Bounds on ground-state correlations in the Kondo lattice model on the trimerized chain at n = 1/3

Spin-½ electrons move on an infinite one-dimensional lattice with sites A, B and C in each cell. Each site i also has a localized spin ½, labelled i′. Each cell's bonds, with the far end's cell offset in brackets, are of two types:
  α (in trimers): A–B, B–C, with t = 1
  β (between trimers): C–A(1), with t = 0.5
Each site has two bonds.

  H = −Σ_bonds t T_ij + Σ_sites J_K S_i·S_i′,

with T_ij = Σ_σ (c†_iσ c_jσ + h.c.), n_i = n_i↑ + n_i↓ and S_i the spin at i. Here J_K = 0.5. There are n = 1/3 electrons per site, or 1 per cell, and e is the ground-state energy per site. What can be proved about ⟨S(B0)·S(B0′)⟩ and ⟨T(A0,B0)⟩ and about other local means, in any ground state averaged over the translations and point symmetries of H? Sites are named by position, so B1 is site B of cell 1.

Bounds and proved ranges are rounded outwards (lower ends down, upper ends up), and a tiny safety margin can shift even round values. Percentages and ratios come from the printed numbers.

Averaging also over spin rotations changes none of the means bounded here. The state's expectation values (moments) have the given density, and obey four more kinds of constraint. Minimizing and maximizing a mean over all symmetric moments that do so is a semidefinite program, whose dual certifies the range.

Positivity: ⟨O†O⟩ ≥ 0 for every O on one bond, and for all linear combinations of the following. Operators are taken from windows: those of radius 0 to 4, counted in bonds, around the site A0 hold 1, 3, 5, 7 and 9 sites. The largest supplies c_i; {b_i, S_i′ c_i}. That of radius 1 supplies S_i; {n_i, n_i², S_i S_i′}; c_i c_i; c†_i c_j; c_i c_j; ñ_i c_j; S_i c_j; c†_i c_j c_j; S_i S_j; c†_i c_j c_k; S_i c_l. Here a pair i, j is a bond; a triple i, j, k is any three connected sites; l is two bonds from i; ñ_i = n_i − 1; b_iσ = (2n_i,−σ − 1)c_iσ. Adjoints and all spin components are included, and an index may be primed. These involve 843 moments and give e ≥ −0.59086.

Energy: a ground state lies below every trial state. Uncorrelated sites, filled at random so as to minimize just the on-site terms, have energy −0.125. A Fermi sea among frozen local spins (hardly any net spin) gives e ≤ −0.55664. Matrix-product states of bond dimension 16, 40 and 100 give e ≤ −0.58118, −0.58150 and −0.58159. So the moments' energy is held below −0.58159.

Stationarity: ⟨[H, O]⟩ = 0 for every number-conserving O. A search among O of low degree gave 49 independent equations with no new moments, raising the bound to −0.59067. An example follows. We write S_ij = ½ c†_i σ c_j + h.c. (σ being the Pauli matrices).
O = Σ_σ c†_iσ c_jσ − h.c., with i = B1, j = A1, gives after merging equivalent terms
  −2⟨n(A1)⟩ + 2⟨n(B1)⟩ − ⟨T(A1,C1)⟩ + 0.5⟨T(C0,B1)⟩ − 0.5⟨S(A1′)·S(A1,B1)⟩ + 0.5⟨S(B1′)·S(A1,B1)⟩ = 0.
From the best trial state's unrounded means these terms are about −0.539, 0.923, −0.487, 0.159, 0.105 and −0.161, which cancel to three decimals. Without stationarity, the moments found at the lowest and highest ⟨S(B0)·S(B0′)⟩ make it 0.20 and −0.04.

Stability: the state is a ground state of H − μN for some chemical potential μ, so ⟨O†[H − μN, O]⟩ ≥ 0. This is imposed for linear combinations of one-site operators from the window of radius 1. Since μ is unknown, they have to conserve N. For Hermitian O it is the sum rule ⟨[O, [H, O]]⟩ ≥ 0, and with d_i = n_i↑ n_i↓ and X_ij = Σ_σ (c†_iσ c_jσ + h.c.) n_i,−σ:
  O = n(B0) gives 2⟨T(A0,B0)⟩ ≥ 0;
  O = d(B0) gives 2⟨X(B0,A0)⟩ ≥ 0;
  O = Sᶻ(B0) gives 0.5⟨T(A0,B0)⟩ − (1/3)⟨S(B0)·S(B0′)⟩ ≥ 0.

The table has the proved ranges as constraints are added, and then as some are weakened again.
constraints | ⟨S(B0)·S(B0′)⟩ | ⟨T(A0,B0)⟩ | seconds
single bonds and energy | −0.511 to 0.123 | 0.5230 to 0.7072 | 0.2
positivity and energy | −0.375 to −0.077 | 0.6168 to 0.7034 | 4
+ stationarity | −0.339 to −0.089 | 0.6422 to 0.6903 | 4
+ stability | −0.339 to −0.089 | 0.6422 to 0.6903 | 4
all four, with the mean-field ceiling −0.55664 | −0.398 to −0.021 | 0.5798 to 0.6975 | 4
no energy ceiling | −0.401 to 0.001 | −0.0001 to 0.7039 | 4
no energy ceiling and no stability | −0.409 to 0.147 | −0.7045 to 0.7046 | 4
For ⟨S(B0)·S(B0′)⟩, stationarity narrows the range by 16%. With no ceiling it is 1.6 times as wide, and there stability cuts 28% of the range. For ⟨T(A0,B0)⟩, stationarity narrows the range by 44%. With no ceiling it is 15 times as wide, and there stability cuts 50% of the range.

With all constraints, and P_ij = c†_i↑ c†_i↓ c_j↓ c_j↑ + h.c., the proved ranges are these, beside uncertified values.
mean | bonds apart | proved range | best trial state | mean field
⟨n(A0)⟩ | 0 | 0.254 to 0.299 | 0.269 | 0.283
⟨n(B0)⟩ | 0 | 0.402 to 0.492 | 0.461 | 0.434
⟨d(A0)⟩ | 0 | 0.000 to 0.019 | 0.008 | 0.014
⟨d(B0)⟩ | 0 | 0.000 to 0.041 | 0.011 | 0.025
⟨T(A0,B0)⟩ | 1 | 0.6422 to 0.6903 | 0.6797 | 0.6878
⟨T(C0,A1)⟩ | 1 | 0.256 to 0.498 | 0.339 | 0.437
⟨S(B0)·S(B0′)⟩ | 0 | −0.339 to −0.089 | −0.247 | −0.075
⟨S(A0)·S(A0′)⟩ | 0 | −0.166 to −0.041 | −0.093 | −0.039
⟨S(A0′)·S(B0′)⟩ | 1 | −0.194 to 0.249 | 0.226 | 0.250
⟨S(C0′)·S(A1′)⟩ | 1 | −0.724 to 0.250 | −0.247 | −0.250
⟨S(A0)·S(B0)⟩ | 1 | −0.041 to 0.004 | −0.013 | −0.027
⟨S(C0)·S(A1)⟩ | 1 | −0.039 to 0.014 | −0.014 | −0.024
⟨S(C0′)·S(B1′)⟩ | 2 | −0.675 to 0.250 | −0.215 | −0.250
⟨n(A0) n(B0)⟩ | 1 | 0.001 to 0.066 | 0.023 | 0.039
⟨n(C0) n(A1)⟩ | 1 | 0.009 to 0.101 | 0.056 | 0.056
⟨P(C0,A1)⟩ | 1 | −0.014 to 0.037 | 0.013 | 0.024

The sign of the spin correlation is antiferromagnetic for ⟨S(B0)·S(B0′)⟩ and ⟨S(A0)·S(A0′)⟩, and left open for ⟨S(A0′)·S(B0′)⟩, ⟨S(C0′)·S(A1′)⟩, ⟨S(A0)·S(B0)⟩, ⟨S(C0)·S(A1)⟩ and ⟨S(C0′)·S(B1′)⟩. The ranges prove, for instance, ⟨n(B0)⟩ > ⟨n(A0)⟩ and ⟨T(A0,B0)⟩ > ⟨T(C0,A1)⟩. They exclude the mean-field value of ⟨S(B0)·S(B0′)⟩, ⟨S(A0)·S(A0′)⟩ and ⟨S(A0′)·S(B0′)⟩. The energy itself is known to 2.0% of the 0.45659 gained over the uncorrelated sites: −0.59067 ≤ e ≤ −0.58159.